Handy–Bessis bounds for the potential −2/r − 0.5r + 2r² (three dimensions, ℓ = 0)

A particle in three dimensions has H = p² + V(r), with V = −2/r − 0.5r + 2r² and ħ = 2m = 1. Its angular momentum is ℓ = 0. Bound the lowest level of this sector, E₀.

Bounds, including derived ones, are rounded outwards (lower ones down, upper ones up). Widths come from the printed numbers.

The reduced radial function u obeys −u″ + Uu = Eu, with U = V, and vanishes at the origin like r. The lowest state has no node, so μₜ = ∫rᵗ Gu dr, with G = r, are the moments of a positive measure. For a test function Gh, (H − E)Gh = GR with
  R = −h″ − 2r⁻¹h′ + (2r² − 0.5r − 2r⁻¹ − E)h.
At E = E₀, ∫GRu dr = 0. Taking h = rᵗ gives
  2μₜ₊₂ − 0.5μₜ₊₁ − Eμₜ − 2μₜ₋₁ − t(t + 1)μₜ₋₂ = 0
With μ₀ = 1, in terms of E, μ₁ and μ₋₁,
  μ₂ = 0.5E + 0.25μ₁ + μ₋₁
  μ₃ = (16 + 2E + μ₁ + 8Eμ₁ + 20μ₋₁)/16
  μ₄ = (208 + 2E + 16E² + 65μ₁ + 16Eμ₁ + 20μ₋₁ + 32Eμ₋₁)/64
  μ₅ = (208 + 258E + 32E² + 1665μ₁ + 24Eμ₁ + 64E²μ₁ + 276μ₋₁ + 192Eμ₋₁)/256

Their Hankel matrix must be positive, also when weighted by r⁻¹. For instance,
  μ₂ − μ₁² = 0.5E + 0.25μ₁ + μ₋₁ − μ₁² ≥ 0
  μ₁μ₃ − μ₂² = −0.25E² + μ₁ − 0.125Eμ₁ − Eμ₋₁ + 0.5Eμ₁² + 0.75μ₁μ₋₁ − μ₋₁² ≥ 0
Where that fails, some h has R > 0, which the integral above forbids at E₀. At E = −0.7,
  h = r² − 3.2r + 3.15
  h′ = 2r − 3.2
  h″ = 2
  R = 2r⁴ − 6.9r³ + 8.6r² − 5.815r + 2.605 + 0.1r⁻¹
R is positive for r > 0, with minimum 0.13 at r ≈ 1.46. As h > 0 too, the local energy E + R/h exceeds E, and E₀ > −0.7 (Barta).
At E = 1.4,
  h = r⁴ − 3r³ − 10r² + 48r − 48.1
  h′ = 4r³ − 9r² − 20r + 48
  h″ = 12r² − 18r − 20
  R = 2r⁶ − 6.5r⁵ − 19.9r⁴ + 103.2r³ − 120.2r² + 12.85r + 31.34 + 0.2r⁻¹
R is positive for r > 0, with minimum 0.47 at r ≈ 1.29. Here h changes sign at r ≈ 2.03. Kept only where h < 0, so that hR < 0, the test function is a trial state of energy below E, so E₀ < 1.4.
The table has the best bounds found as more moments are used, each with an exactly checked h. Diagonalization guides the search for E. The interval's width is relative to the first excitation energy in this sector, E₁ − E₀ ≈ 6.07.

moments up to | matrix size | E₀ | width | seconds
r² | 2 | none | — | 0.02
r⁴ | 3 | ≥ −0.3 | — | 0.04
r⁶ | 4 | [0.46, 1.21] | 0.12 | 0.03
r⁸ | 5 | [0.72, 0.85] | 0.021 | 0.05
r¹⁰ | 6 | [0.7916, 0.820] | 0.0047 | 0.05
r¹² | 7 | [0.7919, 0.7966] | 7.7×10⁻⁴ | 0.06
r¹⁴ | 8 | [0.79497, 0.79554] | 9.4×10⁻⁵ | 0.07
r¹⁶ | 9 | [0.795235, 0.79532] | 1.4×10⁻⁵ | 0.07
r²⁰ | 11 | [0.7952489, 0.7952511] | 3.6×10⁻⁷ | 0.09
r²⁴ | 13 | [0.79524979, 0.79524985] | 9.9×10⁻⁹ | 0.1

With moments up to r⁸: without the matrix weighted by r⁻¹, only E₀ ≥ 0.71 is found. Any positive factor may multiply both the measure and the test function, which changes the recursion. With moments up to r⁸, and factors scaled to the diagonalized state's size:

factor | E₀ | width
exp(−0.8r) | [0.784, 0.87] | 0.014
exp(−2r) | [0.766, 0.803] | 0.0061
exp(−5r) | [0.767, 0.89] | 0.020
exp(−0.4r²) | [0.787, 0.813] | 0.0043
exp(−r²) | ≤ 0.7995 | —
exp(−2r²) | ≤ 0.94 | —

With the factor exp(−0.4r²),
  R = −h″ + (1.6r − 2r⁻¹)h′ + (1.36r² − 0.5r + 2.4 − 2r⁻¹ − E)h
  1.36μₜ₊₂ − 0.5μₜ₊₁ + [0.8(2t + 3) − E]μₜ − 2μₜ₋₁ − t(t + 1)μₜ₋₂ = 0
At E = 0.66,
  h = r⁴ − 6r³ + 18r² − 35.5r + 35.2
  h′ = 4r³ − 18r² + 36r − 35.5
  h″ = 12r² − 36r + 36
  R = 1.36r⁶ − 8.66r⁵ + 35.62r⁴ − 98.52r³ + 146.542r² − 100.17r + 24.248 + 0.6r⁻¹
R is positive for r > 0, with minimum 0.24 at r ≈ 0.731. Also h > 0, so E₀ > 0.66.
At E = 0.9,
  h = r⁴ + 300r³ − 2400r² + 7700r − 9050
  h′ = 4r³ + 900r² − 4800r + 7700
  h″ = 12r² + 1800r − 4800
  R = 1.36r⁶ + 407.5r⁵ − 3406.1r⁴ + 13560r³ − 28058r² + 29595r − 14575 + 2700r⁻¹
R is positive for r > 0, with minimum 89 at r ≈ 0.547. Here h changes sign at r ≈ 2.55, so E₀ < 0.9.

moments up to | E₀ with this factor | width | seconds
r² | none | — | 0.01
r⁴ | [−0.5, 1.8] | 0.38 | 0.02
r⁶ | [0.70, 0.88] | 0.030 | 0.03
r⁸ | [0.787, 0.813] | 0.0043 | 0.03
r¹⁰ | [0.7946, 0.7966] | 3.3×10⁻⁴ | 0.04
r¹² | [0.79519, 0.79540] | 3.5×10⁻⁵ | 0.04
r¹⁴ | [0.7952451, 0.795263] | 2.9×10⁻⁶ | 0.05
r¹⁶ | [0.79524943, 0.7952509] | 2.4×10⁻⁷ | 0.06

Together, these bounds put E₀ in [0.79524979, 0.79524985].

Perturbation theory about the Coulomb potential −4/r, whose lowest state is r exp(−2r), multiplies that state by 1 + h₁ + h₂ + …, with
  h₁ = (48r − 9r² − 8r³)/48
  h₂ = (9585r² − 4170r³ − 2355r⁴ + 1008r⁵ + 320r⁶)/23040
Its partial sums, of the terms as rounded, compare with the best bounds on E₀ as follows.

order | energy term | sum | (sum − nearer bound)/(E₁ − E₀)
0 and 1 | 1.125 | 1.125 | 0.054
2 | −127/256 ≈ −0.496 | 0.629 | −0.027
3 | 9285/16384 ≈ 0.567 | 1.196 | 0.066
4 | ≈ −2.651 | −1.455 | −0.37
5 | ≈ 19.952 | 18.497 | 2.9
6 | ≈ −199.677 | −181.180 | −30

Let E* be the lowest level for ℓ = 1. With test functions r² exp(−0.4r²) h,
  R = −h″ + (1.6r − 4r⁻¹)h′ + (1.36r² − 0.5r + 4 − 2r⁻¹ − E)h
  1.36μₜ₊₂ − 0.5μₜ₊₁ + [0.8(2t + 5) − E]μₜ − 2μₜ₋₁ − t(t + 3)μₜ₋₂ = 0
  μ₂ = (−200 + 50E + 25μ₁ + 100μ₋₁)/68
  μ₃ = (1800 + 1250E − 18415μ₁ + 3400Eμ₁ + 16100μ₋₁)/4624
  μ₄ = (7253000 − 1872750E + 170000E² − 609975μ₁ + 170000Eμ₁ − 2045500μ₋₁ + 340000Eμ₋₁)/314432
At E = 4.47,
  h = r² − 6r + 9.6
  h′ = 2r − 6
  h″ = 2
  R = 1.36r⁴ − 8.66r³ + 18.786r² − 13.58r − 2.512 + 4.8r⁻¹
R is positive for r > 0, with minimum 0.097 at r ≈ 1.17. Also h > 0, so E* > 4.47.
At E = 4.623,
  h = r⁴ − 7.3r³ + 10r² + 37r − 87.53
  h′ = 4r³ − 21.9r² + 20r + 37
  h″ = 12r² − 43.8r + 20
  R = 1.36r⁶ − 10.428r⁵ + 23.027r⁴ + 12.8279r³ − 125.1708r² + 191.314r − 119.46881 + 27.06r⁻¹
R is positive for r > 0, with minimum 0.031 at r ≈ 1.62. Here h changes sign at r ≈ 3.33, so E* < 4.623.
Moments up to r¹⁶ put E* in [4.61012699, 4.61012709], and E* − E₀ in [3.81487714, 3.81487730].